Building Bazley's bound for ¹A₁g, ³Eu and ¹Eu in two electrons on four charges 3/4 (square, R = 2.5 bohr)

Two electrons move in the continuum around fixed point charges: X(1), X(2), X(3) and X(4) go round a square of side R, where R = 2.5. In atomic units Ĥ = h₁ + h₂ + 1/r₁₂, with h = −∇²/2 − (3/4)/r_X(1) − (3/4)/r_X(2) − (3/4)/r_X(3) − (3/4)/r_X(4). Energies omit the Coulomb energy among the centres, 4·(9/16)/2.5 + 2·(9/16)/3.536 ≈ 1.218. The point group is D4h, with X(1) at (1.77, 0, 0), X(2) at (0, 1.77, 0), X(3) at (−1.77, 0, 0) and X(4) at (0, −1.77, 0). In each of the sectors ¹A₁g (totally symmetric), ³Eu (transforming like x) and ¹Eu, the levels are E₀ ≤ E₁ ≤ …, with each multiplet counted once. Which configurations carry the lower bound on E₀?

Bounds are rounded outwards (lower ones down, upper ones up). Gaps and percentages come from the printed numbers.

The states of h below −0.211 are counted by the eigenvalues above 1 of its Birman–Schwinger kernel. Expanding that in 1540 Sturmians, with a bound on the rest, shows that eigenvalue number 30 is at most 0.966, so there are only 29: 5×a₁g + 5×eu + 4×a₂u + 2×b₁g + 2×b₂g + 2×eg + b₂u + b₁u. Gaussian orbitals |i⟩ approximate those, and 2×a₁g + b₁g + 2×eu + b₂g + eg more, marked °, allow for correlation. Bounds on their residuals prove h ≥ Σ eᵢ|i⟩⟨i| − 0.211(1 − P), where P projects on all 39. These are the main ones used below, with their radius about the centre of charge and their e:

orbital | √⟨r²⟩ | e
1a₁g | 1.94 | −1.2632
1eu | 2.48 | −0.9353
1a₂u | 3.03 | −0.6872
1b₁g | 3.08 | −0.6321
2a₁g | 4.2 | −0.5569
1b₂g | 3.9 | −0.4975
1eg | 4.3 | −0.4503
3a₁g | 4.2 | −0.4484
2eu | 5.4 | −0.4258
4a₁g | 7.6 | −0.3083
3eu | 5.8 | −0.3001
5eu | 9.4 | −0.2469
6a₁g° | 5.4 | −0.1647
7eu° | 5.4 | −0.0724

Without repulsion a configuration has its bare energy, the sum of its e. A state with an electron outside P is only known to lie above −1.2632 − 0.211 = −1.4742, a ceiling on every bound from these orbitals. Bazley's projection restores part of the repulsion: by Cauchy–Schwarz, 1/r₁₂ is at least the operator that is (Q r₁₂ Q)⁻¹ on a set Q of configurations and 0 elsewhere, so that replacement lowers every level. A bound is set either by an eigenvalue of the matrix inside Q or by something left outside. Q starts from the lowest configuration. Each later step adds the lowest one outside if that holds the bound down, and otherwise the one that gains most at that step. The first few give a certificate: with their bare energies D on a diagonal and a rounded matrix M ≥ Q r₁₂ Q, completing squares in D + M⁻¹ − x leaves as many negative ones as there are eigenvalues below x. That is done with the exact M⁻¹ and shown rounded, without terms under 0.0005, and rounding M and x can leave it a little below the table's row for the same configurations. The conclusions use each table's last row, and not these short certificates.

¹A₁g has 7·8/2 (a₁g⊗a₁g) + 7·8/2 (eu⊗eu) + 4·5/2 (a₂u⊗a₂u) + 3·4/2 (b₁g⊗b₁g) + 3·4/2 (b₂g⊗b₂g) + 3·4/2 (eg⊗eg) + 1·2/2 (b₂u⊗b₂u) + 1·2/2 (b₁u⊗b₁u) = 86 configurations. From above, 128 correlated Gaussians give −2.0876, which leaves 0.4388 to recover from bare (1a₁g)².

added to Q | its bare energy | bound set by | E₀ ≥ | recovered
(1a₁g)² | −1.2632 − 1.2632 = −2.5264 | Q's matrix | −2.1304 | 90.2%
(1eu)² | −0.9353 − 0.9353 = −1.8706 | Q's matrix | −2.1190 | 92.8%
1a₁g 2a₁g | −1.2632 − 0.5569 = −1.8201 | Q's matrix | −2.1115 | 94.6%
1a₁g 6a₁g° | −1.2632 − 0.1647 = −1.4279 | Q's matrix | −2.1092 | 95.1%
1a₁g 4a₁g | −1.2632 − 0.3083 = −1.5715 | Q's matrix | −2.1059 | 95.8%
(1a₂u)² | −0.6872 − 0.6872 = −1.3744 | Q's matrix | −2.1045 | 96.1%
1eu 2eu | −0.9353 − 0.4258 = −1.3611 | Q's matrix | −2.1035 | 96.4%
all 86 |  | Q's matrix | −2.0965 | 98.0%

For the first three, with x = −2.113:

rows of M | rows of M⁻¹, to four decimals | diagonal of D + M⁻¹ − x
2.53  −0.71  −0.64 | 0.4343  0.0898  0.0548 | 0.0209
−0.71  3.13  0.50 | 0.0898  0.3442  −0.0270 | 0.5866
−0.64  0.50  4.25 | 0.0548  −0.0270  0.2467 | 0.5396

The quadratic form is about 0.587(v₂ + 0.153v₁ − 0.046v₃)² + 0.538(v₃ + 0.110v₁)² + 0.0007v₁². Outside Q nothing is below 1a₁g 3a₁g at −1.7116, so E₀ ≥ −2.113, against the table's −2.1115.

³Eu has 7·7 (a₁g⊗eu) + 7·3 (eu⊗b₁g) + 7·3 (eu⊗b₂g) + 4·3 (a₂u⊗eg) + 3·1 (eg⊗b₂u) + 3·1 (eg⊗b₁u) = 109 configurations. From above, 128 correlated Gaussians give −1.8827, which leaves 0.3158 to recover from bare 1a₁g 1eu.

added to Q | its bare energy | bound set by | E₀ ≥ | recovered
1a₁g 1eu | −1.2632 − 0.9353 = −2.1985 | Q's matrix | −1.9047 | 93.0%
1eu 2a₁g | −0.9353 − 0.5569 = −1.4922 | Q's matrix | −1.8997 | 94.6%
1eu 1b₁g | −0.9353 − 0.6321 = −1.5674 | Q's matrix | −1.8978 | 95.2%
1a₁g 2eu | −1.2632 − 0.4258 = −1.6890 | Q's matrix | −1.8961 | 95.8%
1eu 6a₁g° | −0.9353 − 0.1647 = −1.1000 | Q's matrix | −1.8949 | 96.1%
1eu 4a₁g | −0.9353 − 0.3083 = −1.2436 | Q's matrix | −1.8931 | 96.7%
1eu 1b₂g | −0.9353 − 0.4975 = −1.4328 | Q's matrix | −1.8920 | 97.1%
all 109 |  | Q's matrix | −1.8854 | 99.1%

For the first three, with x = −1.899:

rows of M | rows of M⁻¹, to four decimals | diagonal of D + M⁻¹ − x
3.41  −0.64  −0.40 | 0.3040  0.0401  0.0278 | 0.0045
−0.64  4.71  0.20 | 0.0401  0.2181  −0.0067 | 0.6249
−0.40  0.20  4.09 | 0.0278  −0.0067  0.2475 | 0.5791

The quadratic form is about 0.625(v₂ + 0.064v₁ − 0.011v₃)² + 0.579(v₃ + 0.049v₁)² + 0.0006v₁². Outside Q nothing is below 1a₁g 2eu at −1.6890, so E₀ ≥ −1.899, against the table's −1.8978.

¹Eu has 7·7 (a₁g⊗eu) + 7·3 (eu⊗b₁g) + 7·3 (eu⊗b₂g) + 4·3 (a₂u⊗eg) + 3·1 (eg⊗b₂u) + 3·1 (eg⊗b₁u) = 109 configurations. From above, 128 correlated Gaussians give −1.7402, which leaves 0.4583 to recover from bare 1a₁g 1eu.

added to Q | its bare energy | bound set by | E₀ ≥ | recovered
1a₁g 1eu | −1.2632 − 0.9353 = −2.1985 | Q's matrix | −1.7819 | 90.9%
1eu 1b₁g | −0.9353 − 0.6321 = −1.5674 | Q's matrix | −1.7756 | 92.3%
1a₁g 2eu | −1.2632 − 0.4258 = −1.6890 | Q's matrix | −1.7721 | 93.0%
1a₁g 7eu° | −1.2632 − 0.0724 = −1.3356 | Q's matrix | −1.7692 | 93.7%
1eu 1b₂g | −0.9353 − 0.4975 = −1.4328 | Q's matrix | −1.7666 | 94.2%
1a₁g 5eu | −1.2632 − 0.2469 = −1.5101 | Q's matrix | −1.7646 | 94.7%
1a₂u 1eg | −0.6872 − 0.4503 = −1.1375 | Q's matrix | −1.7632 | 95.0%
all 109 |  | Q's matrix | −1.7521 | 97.4%

For the first three, with x = −1.775:

rows of M | rows of M⁻¹, to four decimals | diagonal of D + M⁻¹ − x
2.41  −0.53  −0.59 | 0.4423  0.0722  0.0469 | 0.0188
−0.53  3.17  0.12 | 0.0722  0.3275  0.0006 | 0.5351
−0.59  0.12  5.38 | 0.0469  0.0006  0.1910 | 0.2770

The quadratic form is about 0.535(v₂ + 0.135v₁ + 0.001v₃)² + 0.277(v₃ + 0.169v₁)² + 0.0011v₁². Outside Q nothing is below 1a₁g 3eu at −1.5633, so E₀ ≥ −1.775, against the table's −1.7721.

Taking out of the full Q every configuration with an orbital of one symmetry lowers the bounds by:

orbitals | ¹A₁g | ³Eu | ¹Eu
a₁g | 0.4299 (to bare (1a₁g)²) | 0.3131 (to bare 1a₁g 1eu) | 0.4464 (to bare 1a₁g 1eu)
eu | 0.0143 | 0.3131 (to bare 1a₁g 1eu) | 0.4464 (to bare 1a₁g 1eu)
b₁g | 0.0009 | 0.0029 | 0.0078
b₂g | 0.0004 | 0.0023 | 0.0058
a₂u | 0.0026 | 0.0009 | 0.0031
eg | 0.0005 | 0.0009 | 0.0031
b₂u | under 0.0001 | 0.0001 | under 0.0001
b₁u | under 0.0001 | 0.0001 | under 0.0001

The full bounds took 29 s. In the vector that attains each (uncertified), the slack comes from the projected repulsion and from replacing h by e. Those two parts reach from the unrounded bound up to that vector's own true energy, and so need not add up to the gap to the Gaussians' upper bound. That gap is also given relative to the ionization energy (the ion's ground energy, from a separate trial function, less this level's upper bound: −1.263 + 2.087 = 0.824 for ¹A₁g, −1.263 + 1.882 = 0.619 for ³Eu, −1.263 + 1.740 = 0.477 for ¹Eu).

sector | leading weights | true − projected repulsion | ⟨h₁ + h₂⟩ − bare | gap
¹A₁g | (1a₁g)² 0.939, (1eu)² 0.033, 1a₁g 2a₁g 0.020 | 0.3972 − 0.3861 = 0.0111 | 0.0009 | 0.0089 (1.1%)
³Eu | 1a₁g 1eu 0.978, 1a₁g 2eu 0.0069, 1eu 2a₁g 0.0063 | 0.3004 − 0.2981 = 0.0023 | 0.0008 | 0.0027 (0.44%)
¹Eu | 1a₁g 1eu 0.906, 1a₁g 2eu 0.050, 1eu 1b₁g 0.022 | 0.4041 − 0.3894 = 0.0147 | 0.0018 | 0.0119 (2.5%)